Stretching zero-point energy of dimethylketene

Consider the 6 bonds to hydrogen of dimethylketene (SMILES CC(C)=C=O), leaving out all other motion: 1, 2, 3 and 4 are C–H (1.105 Å, a = 1.97 Å⁻¹); 5 and 6 are C–H (1.100 Å, a = 1.93 Å⁻¹). With Δrᵢ a bond's extension and aᵢ its Morse parameter, let xᵢ = aᵢΔrᵢ ∈ ℝ, pᵢ = −i∂/∂xᵢ and yᵢ = 1 − exp(−xᵢ). Wilson's kinetic matrix and B3LYP/def2-SVP force constants, rounded and without couplings under 0.4%, give symmetric matrices g and f. In cm⁻¹, H = p·gp + y·fy, with

p·gp = 70.4(p₁² + p₂² + p₃² + p₄²) + 67.5(p₅² + p₆²) − 3.2(p₁p₂ + p₁p₅ + p₂p₅ + p₃p₄ + p₃p₆ + p₄p₆),
y·fy = 33300(y₁² + y₂² + y₃² + y₄²) + 36100(y₅² + y₆²) + 590(y₁y₂ + y₃y₄) + 310(y₁y₅ + y₂y₅ + y₃y₆ + y₄y₆).

Bound its lowest eigenvalue E. All claims are about this model, not about experiment.

Bounds, including any figure marked "at least", are rounded outwards (lower ones down, upper ones up); within lower bounds, ε and d·η/2 are rounded up, and the bonds' energies down. The percentages below come from the printed numbers.

Uncoupled, each bond would be a Morse oscillator with energy √(gᵢᵢfᵢᵢ) − gᵢᵢ/4, in all 4·1513.5172 + 2·1544.1343 = 9142.3374. Since |2gᵢⱼpᵢpⱼ| ≤ ε(gᵢᵢpᵢ² + gⱼⱼpⱼ²) for ε = |gᵢⱼ|/√(gᵢᵢgⱼⱼ), and likewise for f, paying for the cross terms leaves the shares (0.953, 0.953, 0.953, 0.953, 0.952, 0.952) of the gᵢᵢ and (0.986, 0.986, 0.986, 0.986, 0.99, 0.99) of the fᵢᵢ. So E ≥ 4·1467.43 + 2·1499.38 = 8868.48, and with one quantum in bond 1 the next level is at least 11702.7.

Completing a square with any vector field F(x) gives p·gp ≥ div F − F·g⁻¹F. Take F = N(y − η) for a matrix N with diagonal d, so that div F = Σdᵢ(1 − yᵢ), and put η = f⁻¹d/2. What remains is a quadratic form, and

E ≥ tr N − d·η/2 whenever f − Nᵀg⁻¹N ⪰ 0.

For N = diag(1505.3, 1505.3, 1505.3, 1505.3, 1531.4, 1531.4) that matrix has the pivots 1080, 887, 1080, 887, 4.21, 4.21, and E ≥ 9084 − 99.35. The choice N = √(gf) makes the matrix vanish. Its trace is half the sum of the harmonic frequencies 3022.6, 3022.6, 3083.1, 3083.1, 3138.8, 3138.8, which before their rounding is at least 9244.521. It has d = (1530.77, 1530.77, 1530.77, 1530.77, 1560.71, 1560.71) and η = (0.0227, 0.0227, 0.0227, 0.0227, 0.0214, 0.0214), whose unrounded values give d·η/2 ≤ 102.882.

From above, take the product of exp(−bᵢ(1 − mᵢ)xᵢ + bᵢyᵢ), with b = (21.75, 21.75, 21.75, 21.75, 23.13, 23.13) and means ⟨y⟩ = m = (0.0227, 0.0227, 0.0227, 0.0227, 0.0214, 0.0214). Its energy is 4520.75 (kinetic) + 4519.90 (variances) + 102.91 (m·fm). Ritz's method multiplies it by polynomials in y. Each distance below is to the best opposite bound, 9141.655520 or 9141.655522, relative to the anharmonic correction 102.882.

method | bound | distance | time
N diagonal | ≥ 8984.65 | 153% | 20 ms
N on bonds that meet (18 entries) | ≥ 9141.639 | 0.016% | 20 ms
N full (36 entries) | ≥ 9141.639 | 0.016% | 6 ms
degree 0 (1 function) | ≤ 9143.6 | 1.9% | 40 ms
degree 2 (28 functions) | ≤ 9141.686 | 0.030% | 40 ms
degree 4 (210 functions) | ≤ 9141.655580 | 5.8×10⁻⁵% | 70 ms
degree 6 (924 functions) | ≤ 9141.655522 | 1.9×10⁻⁶% | 70 ms

Temple's inequality, with the variance 0.003735 at degree 6 and the next level's bound 11702.7, gives E ≥ 9141.655520. That beats the full N. So 9141.655520 ≤ E ≤ 9141.655522 for dimethylketene, and the uncoupled value is too high by at least 0.68.

Forcing some entries of N to zero, and maximizing its trace again, shows what the 5 kinds of pair with the largest |NᵢⱼNⱼᵢ| are worth; the loss is the fall in the lower bound. Couplings are relative to the geometric mean of the diagonal, and the correlation of the y's is the Ritz state's.

pairs | bonds | in g | in f | correlation | loss
(1,5) (2,5) (3,6) (4,6) | C–H, C–H | −0.023 | 0.004 | −0.014 | 81
(1,2) (3,4) | C–H, C–H | −0.023 | 0.009 | −0.016 | 42
(5,6) | C–H, C–H | 0 | 0 | 0.000 | <0.3
(1,4) (2,3) | C–H, C–H | 0 | 0 | −2×10⁻¹¹ | <0.3
(1,3) (2,4) | C–H, C–H | 0 | 0 | −2×10⁻¹¹ | <0.3

For other masses, recalculate the full N, and the Ritz value at degree 6 with b and m adapted to the new g. A deuteron on bond 1 makes g₁₁ = 37.97 and 8742.700 ≤ E ≤ 8742.717. A deuteron on bond 5 makes g₅₅ = 36.37 and 8733.912 ≤ E ≤ 8733.929. In this model deuterium therefore prefers bond 5 (C–H), by at least 8.7 cm⁻¹.

Gaps and ratios use the printed bounds unless stated. Intermediate decimals and uncertified values are each rounded from full precision. The final lower bound is from Temple's inequality.